Two-sided bounds on the three lowest P° levels of charges −2/3, −1/3, +2 with masses 1, 1, ∞

Particles 1, 2 and 3 have charges −2/3, −1/3, +2 and masses 1, 1, ∞, and move in continuous space. With ħ = 1,
H = p₁²/2 + p₂²/2 − 4/(3r₁) − 2/(3r₂) + 2/(9r₁₂),
where r₁ and r₂ are measured from particle 3.
The P° sector has L = 1 and odd parity. Its continuum starts at E∞ = −8/9, the 1s energy of the pair (1, 3). Enclose its lowest levels E₁ ≤ E₂ ≤ E₃, relative to the binding energies Bₖ = E∞ − Eₖ.

Bounds and the final ranges are rounded outwards (lower ends down, upper ends up). Gaps, shortfalls and percentages in the text come from the printed numbers, unless stated otherwise.

Dropping the repulsion. Removing the positive term 2/(9r₁₂) lowers every level and leaves the hydrogenic energies −8/(9n₁²) − 2/(9n₂²), of which those with both particles above 1s lie in the continuum. So E₁ ≥ −0.9444445 (1s2p), E₂ ≥ −0.9135803 (1s3p), E₃ ≥ −0.9027778 (1s4p) and E₄ ≥ −0.8977778 (1s5p). Particle 1's orbital is named first. The radial functions begin 1s ∝ exp(−(4/3)r₁), 2p ∝ r₂ exp(−(1/3)r₂), 3p ∝ r₂(1 − (1/9)r₂) exp(−(2/9)r₂), 4p ∝ r₂(1 − (1/6)r₂ + 0.00556r₂²) exp(−(1/6)r₂) and 5p ∝ r₂(1 − 0.2r₂ + 0.0107r₂² − 1.58e-4r₂³) exp(−(2/15)r₂).

Bazley's projection. Part of the repulsion can be put back: summed over the lowest j of these states, Cauchy–Schwarz gives 1/r₁₂ ≥ Σ |m⟩(D⁻¹)ₘₙ⟨n| with Dₘₙ = ⟨m|r₁₂|n⟩. For 1s2p, 1s3p, 1s4p and 1s5p,
D ≈ [7.59, −2.63, −1.10, −0.662; −2.63, 18.8, −5.63, −2.30; −1.10, −5.63, 34.5, −9.56; −0.662, −2.30, −9.56, 54.8],
(2/9)D⁻¹ ≈ [0.0315, 0.00515, 0.00211, 9.64e-4; 0.00515, 0.0135, 0.00267, 0.00109; 0.00211, 0.00267, 0.00734, 0.00142; 9.64e-4, 0.00109, 0.00142, 0.00436],
whose diagonal keeps 85%, 82%, 79% and 74% of their mean repulsions 0.0369, 0.0164, 0.00924 and 0.00591. Adding such a matrix, unrounded, to the j energies and diagonalizing gives the bounds below, for some of the j tried. States left out keep their energies, and are named in brackets where they set a bound.
j | up to | E₁ ≥ | E₂ ≥ | E₃ ≥ | E₄ ≥
1 | 1s2p | −0.9151796 | −0.9135803 (1s3p) | −0.9027778 (1s4p) | −0.8977778 (1s5p)
2 | 1s3p | −0.9150243 | −0.9027778 (1s4p) | −0.8998145 | −0.8977778 (1s5p)
3 | 1s4p | −0.9149304 | −0.9003915 | −0.8977778 (1s5p) | −0.8950618 (1s6p)
4 | 1s5p | −0.9148862 | −0.9003788 | −0.8952945 | −0.8950618 (1s6p)
5 | 1s6p | −0.9148618 | −0.9003682 | −0.8952944 | −0.8934241 (1s7p)
6 | 1s7p | −0.9148470 | −0.9003611 | −0.8952931 | −0.8929611
14 | 1s15p | −0.9148136 | −0.9003441 | −0.8952871 | −0.8929599

Temple and Lehmann. Take the bound on E₄, rounded down, as ρ = −0.89296. No level lies between E₃ and ρ, so (H − E₃)(H + 0.89296) ≥ 0. Any ψ with ⟨H⟩ < −0.89296 and variance σ² then gives E₃ ≥ ⟨H⟩ − σ²/(−0.89296 − ⟨H⟩). Temple's bound uses the third Rayleigh–Ritz function, and Lehmann's the function that maximizes the right-hand side, among
ψ = [w₂P(Ω) + w₁P(Ω − 2)] exp(−1.33r₁ − 0.066r₂) + [w₂P(Ω − 1) + w₁P(Ω − 2)] exp(−1.5r₁ − 1.5r₂),
where wⱼ = xⱼ + iyⱼ, and each P(n) is any polynomial of degree n in r₁, r₂, r₁₂ (absent for n < 0). For φ = w₂ exp(−1.33r₁ − 0.066r₂), with θᵢ the angle at particle i,
Hφ/φ ≈ −0.886628 − 0.00333/r₁ − 0.535/r₂ + 2/(9r₁₂),
[H, r₁₂]φ/φ ≈ −3/r₁₂ + 1.33 cos θ₁ + 0.066 cos θ₂ + w₁/(w₂r₁₂),
so a factor 1 + (1/9)r₁₂ cancels φ's pole at r₁₂ = 0. The table gives the Ritz upper bound, that function's variance, the two lower bounds, and the gap from Lehmann to Ritz.
Ω | terms | Ritz | σ² | Temple | Lehmann | gap/B₃ | seconds
1 | 5 | −0.1036 | 1.20 | – | – | – | 0.01
2 | 16 | −0.89357 | 1.70e-5 | −0.922 | −0.8974 | 0.62 | 0.03
3 | 38 | −0.89430 | 2.55e-5 | −0.914 | −0.8954 | 0.18 | 0.07
4 | 75 | −0.89474 | 3.31e-5 | −0.914 | −0.89528 | 0.088 | 0.2
5 | 131 | −0.89496 | 2.34e-5 | −0.907 | −0.89526 | 0.049 | 0.7
6 | 210 | −0.89504 | 8.82e-6 | −0.8993 | −0.89521 | 0.028 | 2
Up to Ω = 1 the Ritz value exceeds −0.89296, so no lower bound is given. Interval arithmetic certifies −0.89521 ≤ E₃ ≤ −0.89504, and the upper bound gives the scale B₃ ≈ 0.00615.

A certificate of 10 terms:
ψ = (1 − 0.0999r₂ − 0.00249r₁ + 0.00206r₂² + 0.000267r₁r₂ − 0.00000268r₂³ − 0.00000542r₁r₂²) w₂ exp(−1.33r₁ − 0.066r₂) + (0.266 + 0.263r₂r₁₂ + 0.0734r₁r₁₂) w₂ exp(−1.5r₁ − 1.5r₂)
has ⟨H⟩ ≈ −0.893893 and σ² ≈ 1.387e-6. Subtracting 1.387e-6/0.000933 gives E₃ ≥ −0.89538, which is 0.055 B₃ short of the upper bound. Refitting without each term in turn, with unrounded coefficients, multiplies the shortfall by 3.6, 4.4, 1.4, 3.8, 2.4, 1.1, 4.8, 1.0, 1.1, 1.0. With so few terms the bound is still weaker than Bazley's −0.8952871.

What mattered for E₃. With the space at Ω = 4 restricted in one way at a time, the unrounded bounds lie this far from the unrounded Ritz value at Ω = 6, in units of B₃:
restriction | terms | Ritz above | Lehmann below
full space | 75 | 0.049 | 0.037
without exp(−1.5r₁ − 1.5r₂) | 45 | 0.053 | 0.051
no r₁₂ in P | 37 | 0.049 | 0.047
even powers of r₁₂ in P | 49 | 0.049 | 0.043
P linear in r₁₂ | 59 | 0.049 | 0.038
P quadratic in r₁₂ | 70 | 0.049 | 0.037
only the factor w₂ | 55 | 0.049 | 0.038
exact cusps for each factor and exponential | 45 | 0.18 | 0.17

Level 2. The lower bound on E₃ now serves as ρ = −0.89521, with
ψ = [w₂P(Ω) + w₁P(Ω − 2)] exp(−1.33r₁ − 0.19r₂) + [w₂P(Ω − 1) + w₁P(Ω − 2)] exp(−1.5r₁ − 1.5r₂). Its first term has Hφ/φ ≈ −0.9025 − 0.00333/r₁ − 0.287/r₂ + 2/(9r₁₂).
Ω | terms | Ritz | σ² | Temple | Lehmann | gap/B₂ | seconds
1 | 5 | −0.89818 | 1.506e-4 | −0.949 | −0.915 | 1.5 | 0.01
2 | 16 | −0.89975 | 2.53e-5 | −0.9054 | −0.9020 | 0.20 | 0.02
3 | 38 | −0.89987 | 4.76e-6 | −0.9009 | −0.90023 | 0.033 | 0.06
4 | 75 | −0.899880 | 5.83e-7 | −0.90001 | −0.899938 | 0.0053 | 0.2
5 | 131 | −0.8998806 | 8.78e-8 | −0.899900 | −0.8998881 | 6.8e-4 | 0.4
6 | 210 | −0.89988064 | 9.90e-9 | −0.8998828 | −0.89988150 | 7.8e-5 | 2
At Ω = 2, by the unrounded values, Lehmann gives up about 2.0e-7 in ⟨H⟩ to cut σ² from 2.53e-5 to 9.84e-6. So −0.89988150 ≤ E₂ ≤ −0.89988064, and the upper bound gives the scale B₂ ≈ 0.01099.

A certificate of 9 terms:
ψ = (1 − 0.0384r₂ − 0.0038r₁r₂ + 0.00326r₁r₁₂ − 0.000191r₂³ + 0.000136r₁r₂² − 0.0000981r₁r₁₂²) w₂ exp(−1.33r₁ − 0.19r₂) + (−0.193r₂² + 0.227r₂r₁₂) w₂ exp(−1.5r₁ − 1.5r₂)
has ⟨H⟩ ≈ −0.899849 and σ² ≈ 3.99e-6. Subtracting 3.99e-6/0.004639 gives E₂ ≥ −0.90071, which is 0.075 B₂ short of the upper bound. Refitted without each term in turn, the shortfall grows by factors of 5.0, 1.6, 1.5, 1.4, 17, 1.5, 1.3, 1.3, 1.8. With so few terms the bound is still weaker than Bazley's −0.9003441.

Where the slack in E₂ is. By quadrature, each range of the larger distance holds these shares of the Ritz function's probability and variance:
max(r₁, r₂) | probability at Ω = 4 | σ² at Ω = 2 | σ² at Ω = 4
below 0.4 | < 0.1% | 5.8% | 7.9%
0.4 to 3 | 0.4% | 59.0% | 58.6%
3 to 30 | 57.3% | 29.3% | 27.7%
30 to 70 | 42.3% | 5.9% | 5.7%
above 70 | < 0.1% | < 0.1% | 0.1%

Level 1. The lower bound on E₂, rounded down, now serves as ρ = −0.8999, with
ψ = [w₂P(Ω) + w₁P(Ω − 2)] exp(−1.33r₁ − 0.38r₂) + [w₂P(Ω − 1) + w₁P(Ω − 2)] exp(−1.5r₁ − 1.5r₂). Its first term has Hφ/φ ≈ −0.95665 − 0.00333/r₁ + 7/(75r₂) + 2/(9r₁₂).
Ω | terms | Ritz | σ² | Temple | Lehmann | gap/B₁ | seconds
0 | 1 | −0.90139 | 0.00135 | −1.81 | −1.81 | 37 | 0.01
1 | 5 | −0.91193 | 4.07e-4 | −0.946 | −0.9214 | 0.38 | 0.01
2 | 16 | −0.91340 | 1.07e-4 | −0.9214 | −0.9145 | 0.044 | 0.02
3 | 38 | −0.91361 | 1.72e-5 | −0.9149 | −0.91373 | 0.0048 | 0.05
4 | 75 | −0.913632 | 2.25e-6 | −0.91380 | −0.913644 | 4.8e-4 | 0.1
5 | 131 | −0.91363449 | 2.05e-7 | −0.913650 | −0.91363546 | 3.9e-5 | 0.4
6 | 210 | −0.913634651 | 1.84e-8 | −0.9136360 | −0.913634744 | 3.8e-6 | 2
At Ω = 2, by the unrounded values, Lehmann gives up about 2.1e-4 in ⟨H⟩ to cut σ² from 1.07e-4 to 1.64e-5. So −0.913634744 ≤ E₁ ≤ −0.913634651, and the upper bound gives the scale B₁ ≈ 0.02475.

A certificate of 8 terms:
ψ = (1 + 0.31r₂ − 0.014r₁r₂ + 0.012r₁r₁₂ + 0.0021r₂³) w₂ exp(−1.33r₁ − 0.38r₂) + (0.37 + 0.21r₂r₁₂ + 0.065r₁r₁₂) w₂ exp(−1.5r₁ − 1.5r₂)
has ⟨H⟩ ≈ −0.913512 and σ² ≈ 1.223e-5. Subtracting 1.223e-5/0.013612 gives E₁ ≥ −0.91442, which is 0.032 B₁ short of the upper bound. Refitted without each term in turn, the shortfall grows by factors of 8.2, 7.9, 2.3, 2.0, 5.3, 1.4, 1.8, 1.3.

Lehmann's bound on E₁ at Ω = 4, with other proved values of ρ, each rounded down, and its shortfall from the upper bound −0.913634651:
level that ρ bounds, and how | ρ | E₁ ≥ | shortfall/B₁
E₂, no repulsion | −0.9135803 | −0.9182 | 0.18
E₂, Bazley, j = 14 | −0.9004 | −0.913645 | 4.2e-4
E₂, as above | −0.8999 | −0.913644 | 3.8e-4

Bazley's slack. At j = 14, with an eigenvector of about 0.942 1s2p − 0.326 1s3p − 0.063 1s4p − 0.030 1s5p + …, the bound E₁ ≥ −0.9148136 falls short of the best upper bound by 0.048 B₁. By the unrounded bounds, adding the single state 2s2p recovers 0.28% of the shortfall, 2p2s 2.2%, 2s3p 0.0082%, 2p3s 0.0067%, 2p3d 1.5% and 3s2p 0.028%. These gains needn't add, and these states together recover 4.0%.

What follows. Far out, particle 2 feels −4/(9r), so B = 0.0987654320…/ν² defines an effective quantum number ν. The last 3 columns show how far each lower bound falls short of the best upper one, divided by that level's scale.
k | Bₖ | ν | no repulsion | Bazley | Lehmann
1 | 0.024745762 to 0.024745856 | 1.9977 to 1.9979 | 1.2 | 0.048 | 3.8e-6
2 | 0.01099175 to 0.01099262 | 2.9974 to 2.9976 | 1.2 | 0.042 | 7.8e-5
3 | 0.00615 to 0.00633 | 3.95 to 4.01 | 1.3 | 0.040 | 0.028